BC₃²²⁺ as a chain of two pairs: a two-sided bound from Temple's inequality, with the next level bounded by Sturmians

An electron moves around these fixed nuclei, with positions (x, y, z) in bohr:
  1: charge 5 at (0, 0, −0.274)
  2: charge 6 at (0, 0, −0.134)
  3: charge 6 at (0, 0, 0.076)
  4: charge 6 at (0, 0, 0.216)
E is the ground-state energy. In atomic units, without the constant repulsion between the nuclei, H = −∇²/2 + V, where V is the sum over the nuclei of −(charge)/(distance from the nucleus). Write Δ for ∇².
A variational calculation with many Gaussians gives E ≈ −96.34 (computed). It guides the search, but the proof does not rely on it. The task is to bound E from both sides, without a basis set. Proved bounds are rounded outwards at each step, and the window comes from the printed bounds.

Let E₁ be the next level among states that are even in x and y, as the lowest one is. On these states (H − E)(H − E₁) ≥ 0, as no level lies between. For a trial state with mean ⟨H⟩ < E₁ and variance σ² = ⟨H²⟩ − ⟨H⟩², that gives
  ⟨H⟩ − σ²/(E₁ − ⟨H⟩) ≤ E ≤ ⟨H⟩ (Temple's inequality).
E₁ may be replaced by a proved lower bound that is still above ⟨H⟩, but not by a variational estimate, which is too high. So first bound E₁ from below.

Let T = (k² − ∇²)/2. By the Birman–Schwinger principle, H has as many levels below −k²/2 as −kT⁻¹V has eigenvalues above k. For one nucleus of charge Z, that operator's eigenvalues are Z/n, and its eigenfunctions are the Sturmians of shell n, which are hydrogen-like orbitals that all have the exponent k. Keep the shells n ≤ N on each nucleus, and raise its other eigenvalues to Z/(N + 1). In the inner product ⟨f|T|g⟩, that gives
  −kT⁻¹V ≤ C + F,
where the number C is the sum of Z/(N + 1) over the nuclei, and F is the sum of Z(1/n − 1/(N + 1)) times the projection on each shell that is kept. F has finite rank, so its eigenvalues are those of a small matrix of the Sturmians' overlaps. These are polynomials times exponentials, such as (1 + kR) exp(−kR) for two 1s Sturmians a distance R apart. If C plus F's second largest eigenvalue on these states is at most k, then E₁ ≥ −k²/2. Here are the smallest such k, rounded up, as shells are added:
  N | size of the matrix | C | k | F's two largest eigenvalues | −k²/2, rounded down
  1 | 4 | 11.500 | 15.1 | 4.411, 3.583 | −114.1
  2 | 12 | 7.667 | 13.2 | 7.048, 5.479 | −87.2
  3 | 28 | 5.750 | 12.5 | 8.918, 6.713 | −78.2
At k = 12.5, the condition was verified in interval arithmetic, which proves E₁ ≥ −78.2.

Terms that are alike share a coefficient, and are written as sums:
  Σ is over all the nuclei
  Σ_A is over nucleus 1
  Σ_C is over nucleus 3
  Σ_D is over nucleus 4
  Σ_K is over the pair (1, 2), 0.14 apart
  Σ_L is over the pair (3, 4), 0.14 apart
  Σ_M is over the pair (2, 3), 0.21 apart
Inside a sum, a is the electron's distance from the first nucleus and b from the second. So |∇a| = 1 and Δa = 2/a, and c = ∇a·∇b is the cosine of the angle between the directions to the two nuclei. Also r² = x² + y² + z².

Now take ψ = P, with P a combination of Slater-like functions, so that Hψ = VP − ΔP/2. The variance is the mean square of Hψ/ψ − ⟨H⟩, the deviation of the local energy. The tables of regions show where that is large, but do not steer the search. Each round scans a fixed list of functions, with exponents and constants sized from the variational calculation, skipping any that are nearly combinations of those in use. Of the candidates that do not raise ⟨H⟩ too far, it keeps the one that gives the least σ². The others shown are sampled afterwards, favouring a low σ² or ⟨H⟩ but leaving out near-ties with the one kept. These rounds are only computed, and the last state is then treated rigorously.

Using the computed E, draw an exponent at random near 0.9√(−2E), and round it. Start with equal orbitals on all the nuclei, P = Σ(exp(−13a)).
Then ⟨H⟩ ≈ −89.1 and σ² ≈ 3000. Temple's correction is about 3000/11 ≈ 270.

Round 1. The variance comes from these regions:
  region | probability | share of σ² | mean deviation there
  within 0.05 of nucleus 1 | 3% | 34% | 130
  within 0.05 of nucleus 2 | 4% | 16% | 60
  within 0.05 of nucleus 3 | 3% | 15% | 60
  within 0.05 of nucleus 4 | 3% | 22% | 100
  in between | 86% | 13% | −12
  over 0.3 from every nucleus | 1% | under 0.5% | −15
Some of the candidates have these Laplacians:
  f = Σ_M((a + b) exp(−6.5a − 6.5b)), Δf = Σ_M((2/a − 13(a + b)/a + 2/b − 13(a + b)/b − 26(1 + c) + 84.5(1 + c)(a + b)) exp(−6.5a − 6.5b)).
  f = Σ_K(ab exp(−10a − 10b)), Δf = Σ_K((2a/b + 2b/a − 20a(2 + c) − 20b(2 + c) + 2c + 200ab(1 + c)) exp(−10a − 10b)).
  f = Σ_C(exp(−20a)), Δf = Σ_C((400 − 40/a) exp(−20a)).
  f = Σ_K((a + b) exp(−6.5a − 6.5b)), Δf = Σ_K((2/a − 13(a + b)/a + 2/b − 13(a + b)/b − 26(1 + c) + 84.5(1 + c)(a + b)) exp(−6.5a − 6.5b)).
With the coefficients that minimize σ² for each of the 90 candidates, the results include:
  function | its coefficient | ⟨H⟩ | σ²
  Σ_M((a + b) exp(−6.5a − 6.5b)) | 25 | −94.92 | 190
  Σ_K(ab exp(−10a − 10b)) | 210 | −90.24 | 964
  Σ_C(exp(−20a)) | −0.30 | −88.67 | 2760
  Σ_K((a + b) exp(−6.5a − 6.5b)) | 19 | −87.64 | 542
Keep Σ_M((a + b) exp(−6.5a − 6.5b)). Rounded, P = Σ(exp(−13a)) + 25 Σ_M((a + b) exp(−6.5a − 6.5b)).
Then ⟨H⟩ ≈ −94.9 and σ² ≈ 190. Temple's correction is about 190/17 ≈ 11.

Round 2. The variance comes from these regions:
  region | probability | share of σ² | mean deviation there
  within 0.05 of nucleus 1 | 1% | 20% | 32
  within 0.05 of nucleus 2 | 2% | 5% | −19
  within 0.05 of nucleus 3 | 2% | 7% | −23
  within 0.05 of nucleus 4 | 1% | 7% | 2
  in between | 90% | 57% | within ±0.5
  over 0.3 from every nucleus | 4% | 4% | 13
Some of the candidates have these Laplacians:
  f = Σ_A(a² exp(−20a)), Δf = Σ_A((6 − 120a + 400a²) exp(−20a)).
  f = Σ_D(a exp(−40a)), Δf = Σ_D((2/a − 160 + 1600a) exp(−40a)).
  f = Σ_L(exp(−6.5a − 6.5b)), Δf = Σ_L((−13/a − 13/b + 84.5(1 + c)) exp(−6.5a − 6.5b)).
  f = Σ_L(ab exp(−10a − 10b)), Δf = Σ_L((2a/b + 2b/a − 20a(2 + c) − 20b(2 + c) + 2c + 200ab(1 + c)) exp(−10a − 10b)).
  f = Σ_K(exp(−2.6a − 10.4b)), Δf = Σ_K((−5.2/a − 20.8/b + 6.76(17 + 8c)) exp(−2.6a − 10.4b)).
  f = Σ_M(ab exp(−6.5a − 6.5b)), Δf = Σ_M((2a/b + 2b/a − 13a(2 + c) − 13b(2 + c) + 2c + 84.5ab(1 + c)) exp(−6.5a − 6.5b)).
With the coefficients that minimize σ² for each of the 89 candidates, the results include:
  function | its coefficient | ⟨H⟩ | σ²
  Σ_A(a² exp(−20a)) | 65 | −94.85 | 171
  Σ_D(a exp(−40a)) | 3.3 | −94.97 | 184
  Σ_L(exp(−6.5a − 6.5b)) | 3.4 | −95.49 | 133
  Σ_L(ab exp(−10a − 10b)) | 35 | −95.07 | 185
  Σ_K(exp(−2.6a − 10.4b)) | 1.1 | −94.79 | 157
  Σ_M(ab exp(−6.5a − 6.5b)) | −110 | −95.42 | 123
Keep Σ_M(ab exp(−6.5a − 6.5b)). Rounded, P = Σ(exp(−13a)) + 45 Σ_M((a + b) exp(−6.5a − 6.5b)) − 100 Σ_M(ab exp(−6.5a − 6.5b)).
Then ⟨H⟩ ≈ −95.3 and σ² ≈ 130. Temple's correction is about 130/17 ≈ 7.6.

Round 3. The variance comes from these regions:
  region | probability | share of σ² | mean deviation there
  within 0.05 of nucleus 1 | 1% | 9% | 9
  within 0.05 of nucleus 2 | 3% | 3% | −6
  within 0.05 of nucleus 3 | 3% | 4% | −10
  within 0.05 of nucleus 4 | 1% | 6% | −21
  in between | 90% | 78% | 1
  over 0.3 from every nucleus | 2% | under 0.5% | 1.8
Some of the candidates have these Laplacians:
  f = Σ_L(exp(−13b)/(0.2 + a)), Δf = Σ_L((−26/(b(0.2 + a)) + 169/(0.2 + a) − 2/(a(0.2 + a)²) + 26c/(0.2 + a)² + 2/(0.2 + a)³) exp(−13b)).
  f = Σ_C(a exp(−13a)), Δf = Σ_C((2/a − 52 + 169a) exp(−13a)).
  f = exp(−20√(0.05 + r²)), Δf = (400r²/(0.05 + r²) + 20r²/((0.05 + r²)√(0.05 + r²)) − 60/√(0.05 + r²)) exp(−20√(0.05 + r²)).
  f = z² exp(−13√(0.05 + r²))/(0.05 + r²), Δf = (2/(0.05 + r²) − 91z²/((0.05 + r²)√(0.05 + r²)) − 14z²/(0.05 + r²)² + 169r²z²/(0.05 + r²)² + 65r²z²/((0.05 + r²)²√(0.05 + r²)) + 8r²z²/(0.05 + r²)³) exp(−13√(0.05 + r²)).
With the coefficients that minimize σ² for each of the 88 candidates, the results include:
  function | its coefficient | ⟨H⟩ | σ²
  Σ_L(exp(−13b)/(0.2 + a)) | 0.094 | −95.50 | 119
  Σ_C(a exp(−13a)) | 2.1 | −95.52 | 120
  exp(−20√(0.05 + r²)) | 19 | −95.45 | 119
  Σ_D(a exp(−40a)) | 2.8 | −95.46 | 120
  Σ_L(exp(−6.5a − 6.5b)) | 3.9 | −96.01 | 76.1
  z² exp(−13√(0.05 + r²))/(0.05 + r²) | 23 | −95.74 | 98.4
Keep Σ_L(exp(−6.5a − 6.5b)). Rounded, P = Σ(exp(−13a)) + 54 Σ_M((a + b) exp(−6.5a − 6.5b)) − 140 Σ_M(ab exp(−6.5a − 6.5b)) + 4 Σ_L(exp(−6.5a − 6.5b)).
Then ⟨H⟩ ≈ −96.0 and σ² ≈ 76. Temple's correction is about 76/18 ≈ 4.2.

Round 4. The variance comes from these regions:
  region | probability | share of σ² | mean deviation there
  within 0.05 of nucleus 1 | under 0.5% | 6% | −2
  within 0.05 of nucleus 2 | 2% | 5% | −9
  within 0.05 of nucleus 3 | 4% | 11% | 3
  within 0.05 of nucleus 4 | 2% | 2% | 3
  in between | 90% | 75% | within ±0.5
  over 0.3 from every nucleus | 2% | 1% | −2
Some of the candidates have these Laplacians:
  f = Σ_A(exp(−13a)), Δf = Σ_A((169 − 26/a) exp(−13a)).
  f = Σ_M(exp(−20a − 20b)), Δf = Σ_M((−40/a − 40/b + 800 + 800c) exp(−20a − 20b)).
  f = Σ_L(exp(−10a − 10b)), Δf = Σ_L((−20/a − 20/b + 200 + 200c) exp(−10a − 10b)).
With the coefficients that minimize σ² for each of the 87 candidates, the results include:
  function | its coefficient | ⟨H⟩ | σ²
  Σ_A(exp(−13a)) | −0.18 | −96.00 | 74.8
  Σ_M(exp(−20a − 20b)) | 23 | −96.00 | 47.8
  z² exp(−13√(0.05 + r²))/(0.05 + r²) | 14 | −96.10 | 71.6
  Σ_L(exp(−10a − 10b)) | −3.7 | −95.93 | 59.4
  exp(−20√(0.05 + r²)) | 44 | −95.98 | 65.1
Keep Σ_M(exp(−20a − 20b)). Rounded, P = Σ(exp(−13a)) + 64 Σ_M((a + b) exp(−6.5a − 6.5b)) − 140 Σ_M(ab exp(−6.5a − 6.5b)) + 5 Σ_L(exp(−6.5a − 6.5b)) + 23 Σ_M(exp(−20a − 20b)).
Then ⟨H⟩ ≈ −96.0 and σ² ≈ 48. Temple's correction is about 48/18 ≈ 2.7.

Round 5. The variance comes from these regions:
  region | probability | share of σ² | mean deviation there
  within 0.05 of nucleus 1 | under 0.5% | 6% | −16
  within 0.05 of nucleus 2 | 2% | 5% | −8
  within 0.05 of nucleus 3 | 4% | 12% | 3
  within 0.05 of nucleus 4 | 1% | 1% | −2.0
  in between | 90% | 75% | within ±0.5
  over 0.3 from every nucleus | 3% | 1% | 1.8
Some of the candidates have these Laplacians:
  f = Σ_L(exp(−6.5a − 6.5b)/(a + b)), Δf = Σ_L((−13/(a(a + b)) − 13/(b(a + b)) + 84.5(1 + c)/(a + b) − 2/(a(a + b)²) − 2/(b(a + b)²) + 26(1 + c)/(a + b)² + 4(1 + c)/(a + b)³) exp(−6.5a − 6.5b)).
  f = Σ_K(exp(−6.5a − 6.5b)), Δf = Σ_K((−13/a − 13/b + 84.5(1 + c)) exp(−6.5a − 6.5b)).
  f = Σ_L(exp(−13a)/(0.5 + b)), Δf = Σ_L((−26/(a(0.5 + b)) + 169/(0.5 + b) − 2/(b(0.5 + b)²) + 26c/(0.5 + b)² + 2/(0.5 + b)³) exp(−13a)).
  f = exp(−20√(0.02 + r²)), Δf = (400r²/(0.02 + r²) + 20r²/((0.02 + r²)√(0.02 + r²)) − 60/√(0.02 + r²)) exp(−20√(0.02 + r²)).
  f = z² exp(−20√(0.02 + r²)), Δf = (2 + 400r²z²/(0.02 + r²) + 20r²z²/((0.02 + r²)√(0.02 + r²)) − 140z²/√(0.02 + r²)) exp(−20√(0.02 + r²)).
With the coefficients that minimize σ² for each of the 86 candidates, the results include:
  function | its coefficient | ⟨H⟩ | σ²
  Σ_L(exp(−6.5a − 6.5b)/(a + b)) | −0.17 | −96.00 | 36.2
  Σ_K(exp(−6.5a − 6.5b)) | 5.0 | −96.18 | 27.8
  Σ_L(exp(−13a)/(0.5 + b)) | −0.37 | −96.04 | 41.9
  exp(−20√(0.02 + r²)) | 8.2 | −96.00 | 36.9
  z² exp(−20√(0.02 + r²)) | 360 | −96.08 | 44.9
Keep Σ_K(exp(−6.5a − 6.5b)). Rounded, P = Σ(exp(−13a)) + 100 Σ_M((a + b) exp(−6.5a − 6.5b)) − 230 Σ_M(ab exp(−6.5a − 6.5b)) + 9 Σ_L(exp(−6.5a − 6.5b)) + 50 Σ_M(exp(−20a − 20b)) + 5 Σ_K(exp(−6.5a − 6.5b)).
Then ⟨H⟩ ≈ −96.2 and σ² ≈ 28. Temple's correction is about 28/18 ≈ 1.6.

Round 6. The variance comes from these regions:
  region | probability | share of σ² | mean deviation there
  within 0.05 of nucleus 1 | 1% | 2% | 4
  within 0.05 of nucleus 2 | 3% | 8% | −1
  within 0.05 of nucleus 3 | 3% | 16% | 2
  within 0.05 of nucleus 4 | 1% | 5% | −7
  in between | 90% | 68% | within ±0.05
  over 0.3 from every nucleus | 2% | 1% | 0.5
Some of the candidates have these Laplacians:
  f = Σ_M(a² exp(−13b)), Δf = Σ_M((6 − 26a²/b + 169a² − 52ac) exp(−13b)).
  f = Σ_D(a² exp(−20a)), Δf = Σ_D((6 − 120a + 400a²) exp(−20a)).
  f = Σ_L(a exp(−13b)), Δf = Σ_L((2/a − 26a/b + 169a − 26c) exp(−13b)).
With the coefficients that minimize σ² for each of the 85 candidates, the results include:
  function | its coefficient | ⟨H⟩ | σ²
  exp(−20√(0.02 + r²)) | 14 | −96.24 | 16.6
  Σ_M(a² exp(−13b)) | −18 | −96.18 | 21.9
  Σ_L(exp(−10a − 10b)) | −4.0 | −96.25 | 22.4
  Σ_D(a² exp(−20a)) | no gain (meaning under about 1%)
  Σ_L(a exp(−13b)) | 12 | −96.25 | 20.0
Keep exp(−20√(0.02 + r²)). Rounded, P = Σ(exp(−13a)) + 86 Σ_M((a + b) exp(−6.5a − 6.5b)) − 200 Σ_M(ab exp(−6.5a − 6.5b)) + 9 Σ_L(exp(−6.5a − 6.5b)) + 40 Σ_M(exp(−20a − 20b)) + 5 Σ_K(exp(−6.5a − 6.5b)) + 14 exp(−20√(0.02 + r²)).
Then ⟨H⟩ ≈ −96.24 and σ² ≈ 17. Temple's correction is about 17/18 ≈ 0.94.

Round 7. The variance comes from these regions:
  region | probability | share of σ² | mean deviation there
  within 0.05 of nucleus 1 | 1% | 11% | 10
  within 0.05 of nucleus 2 | 2% | 9% | −5
  within 0.05 of nucleus 3 | 4% | 7% | within ±0.5
  within 0.05 of nucleus 4 | 1% | 5% | −4
  in between | 90% | 67% | 0.1
  over 0.3 from every nucleus | 2% | 1% | −1.2
Some of the candidates have these Laplacians:
  f = Σ_C(a² exp(−20a)), Δf = Σ_C((6 − 120a + 400a²) exp(−20a)).
  f = Σ_L(exp(−13a − 6.5b)), Δf = Σ_L((−26/a − 13/b + 211.25 + 169c) exp(−13a − 6.5b)).
  f = Σ_M(exp(−13a − 6.5b)), Δf = Σ_M((−26/a − 13/b + 211.25 + 169c) exp(−13a − 6.5b)).
With the coefficients that minimize σ² for each of the 84 candidates, the results include:
  function | its coefficient | ⟨H⟩ | σ²
  Σ_C(a² exp(−20a)) | no gain
  z² exp(−20√(0.02 + r²)) | 710 | −96.27 | 11.6
  Σ_L(exp(−13a − 6.5b)) | −1.7 | −96.27 | 13.8
  z² exp(−13√(0.05 + r²))/(0.05 + r²) | 31 | −96.29 | 9.96
  Σ_M(exp(−13a − 6.5b)) | 1.8 | −96.25 | 15.2
Keep z² exp(−13√(0.05 + r²))/(0.05 + r²). Rounded, P = Σ(exp(−13a)) + 60 Σ_M((a + b) exp(−6.5a − 6.5b)) − 150 Σ_M(ab exp(−6.5a − 6.5b)) + 5.5 Σ_L(exp(−6.5a − 6.5b)) + 25 Σ_M(exp(−20a − 20b)) + 2.7 Σ_K(exp(−6.5a − 6.5b)) + 14 exp(−20√(0.02 + r²)) + 30z² exp(−13√(0.05 + r²))/(0.05 + r²).
Then ⟨H⟩ ≈ −96.29 and σ² ≈ 10. Temple's correction is about 10/18 ≈ 0.56.
One more round still finds a gain, but only seven rounds were planned, so stop here.

For the last state kept, integration with interval arithmetic on boxes, with separate bounds at the nuclei and far away, gives −96.313 ≤ ⟨H⟩ ≤ −96.275 and σ² ≤ 10.2. Temple's correction is at most 10.2/18.0 ≤ 0.567, which proves −96.880 ≤ E ≤ −96.275, a window of 0.61.